Ranking 4 shapes of H₆⁵⁺

Shape I: Sites 1–6 are fixed in the xy plane at (0,0), (0,1), (0,2), (1,1), (1,2) and (2,2), in units of 1.4.
Shape II: Sites 1–6 are fixed in the xy plane at (0,0), (0,1), (0,2), (1,1), (2,1) and (3,1), in units of 1.4.
Shape III: Sites 1–6 are fixed in the xy plane at (0,0), (0,1), (0,2), (1,1), (2,0) and (2,1), in units of 1.4.
Shape IV: Sites 1–6 are fixed in the xy plane at (0,0), (0,1), (1,1), (2,1), (3,1) and (3,2), in units of 1.4.
Each site holds a proton. An electron in ℝ³ has H = −½Δ − Σ Zᵢ/rᵢ in atomic units, Zᵢ being the 6 charges and rᵢ its distances to them. How do I, II, III and IV rank by the ground energy E, and by E + U with the nuclear repulsion U?

Bounds are rounded outwards (lower ones down, upper ones up). Differences and the percentage come from the printed bounds.

First, each one's point group, its repulsion, and the upper bound from an atomic orbital exp(−Zᵢrᵢ) on the best site:
I (C₂v): U = 6/1.4 + 4/√3.92 + 2/2.8 + 2/√9.8 + 1/√15.68 is in [7.911719, 7.911720]. Site 4 feels the potential 2/1.4 + 3/1.98 ≈ 2.94, and gives E ≤ −3.14.
II (C₂v): U = 5/1.4 + 2/√3.92 + 3/2.8 + 2/√9.8 + 1/4.2 + 2/√19.6 is in [6.981735, 6.981736]. Site 4 feels the potential 2/1.4 + 2/1.98 + 1/2.8 ≈ 2.80, and gives E ≤ −3.02.
III (Cs): U = 5/1.4 + 3/√3.92 + 3/2.8 + 3/√9.8 + 1/√15.68 is in [7.368938, 7.368939]. Site 4 is as in I.
IV (C₂h): U = 5/1.4 + 2/√3.92 + 2/2.8 + 2/√9.8 + 1/4.2 + 2/√19.6 + 1/√25.48 is in [6.822699, 6.822700]. Site 3 feels the potential 2/1.4 + 1/1.98 + 1/2.8 + 1/3.13 ≈ 2.61, and gives E ≤ −2.86.

By Lieb's monotonicity theorem, E can't fall if none of the 15 distances shrinks.
E(I) ≤ E(III): sending I's sites 1–6 to III's 3, 2, 1, 4, 6, 5 stretches R₂₅ from 1.98 to 2.8 and R₃₅ from 1.4 to 3.13.
E(III) ≤ E(II): sending III's sites 1–6 to II's 1, 2, 3, 4, 6, 5 stretches R₁₅ from 2.8 to 4.43, R₂₅ from 3.13 to 4.2, R₃₅ from 3.96 to 4.43 and R₄₅ from 1.98 to 2.8.

Write E = −k²/2. Relative to −½Δ + k²/2, each k/rᵢ has the eigenvalue 1/n on the nth shell of Sturmians (hydrogen orbitals with exponent k) about its site. Raising these to 1/(N+1) past shell N can only strengthen the attraction, and dropping them only weaken it, so finite matrices enclose E (Birman–Schwinger). The table has these enclosures, and how many of the 6 pairs they order.
N | I | II | III | IV | by E | by E+U | time
2 | [−4.24, −2.53] | [−4.10, −2.19] | [−4.12, −2.28] | [−4.05, −2.04] | 0 | 0 | 0.1 s
4 | [−3.75, −3.50] | [−3.44, −3.04] | [−3.52, −3.26] | [−3.28, −2.83] | 2 | 3 | 0.1 s
6 | [−3.709, −3.670] | [−3.357, −3.267] | [−3.478, −3.435] | [−3.188, −3.095] | 6 | 5 | 0.2 s
8 | [−3.702, −3.687] | [−3.344, −3.317] | [−3.470, −3.453] | [−3.173, −3.144] | 6 | 5 | 0.5 s
10 | [−3.6996, −3.6918] | [−3.340, −3.327] | [−3.4669, −3.4583] | [−3.169, −3.155] | 6 | 5 | 2.0 s

N = 10 leaves open II/IV in E + U. The ground state is invariant under its point group, and the same shells give a floor ρ under the second invariant level. So an invariant Gaussian trial function with variance σ² has Temple's E ≥ ⟨H⟩ − σ²/(ρ − ⟨H⟩).
II: 322 functions (22 s) give E ≤ ⟨H⟩ ≤ −3.3358608 and σ² ≤ 4.70×10⁻⁵; with ρ = −2.78, E(II) ≥ −3.3358608 − 4.70×10⁻⁵/0.5558608 ≥ −3.335946.
IV: 246 functions (14 s) give E ≤ ⟨H⟩ ≤ −3.1637911 and σ² ≤ 3.99×10⁻⁵; with ρ = −2.36, E(IV) ≥ −3.1637911 − 3.99×10⁻⁵/0.8037911 ≥ −3.163841.

With the best bounds above, the differences in E are III − I in [0.224, 0.242], II − III in [0.1223, 0.1311] and IV − II in [0.17201, 0.17216]. So I < III < II < IV. The widest enclosure is 1.6% of the least difference between I and IV, 0.527959. The differences in E + U are IV − II in [0.01298, 0.01312], III − IV in [0.2431, 0.2518] and I − III in [0.301, 0.318]. So II < IV < III < I. II beats IV although its nuclei repel more.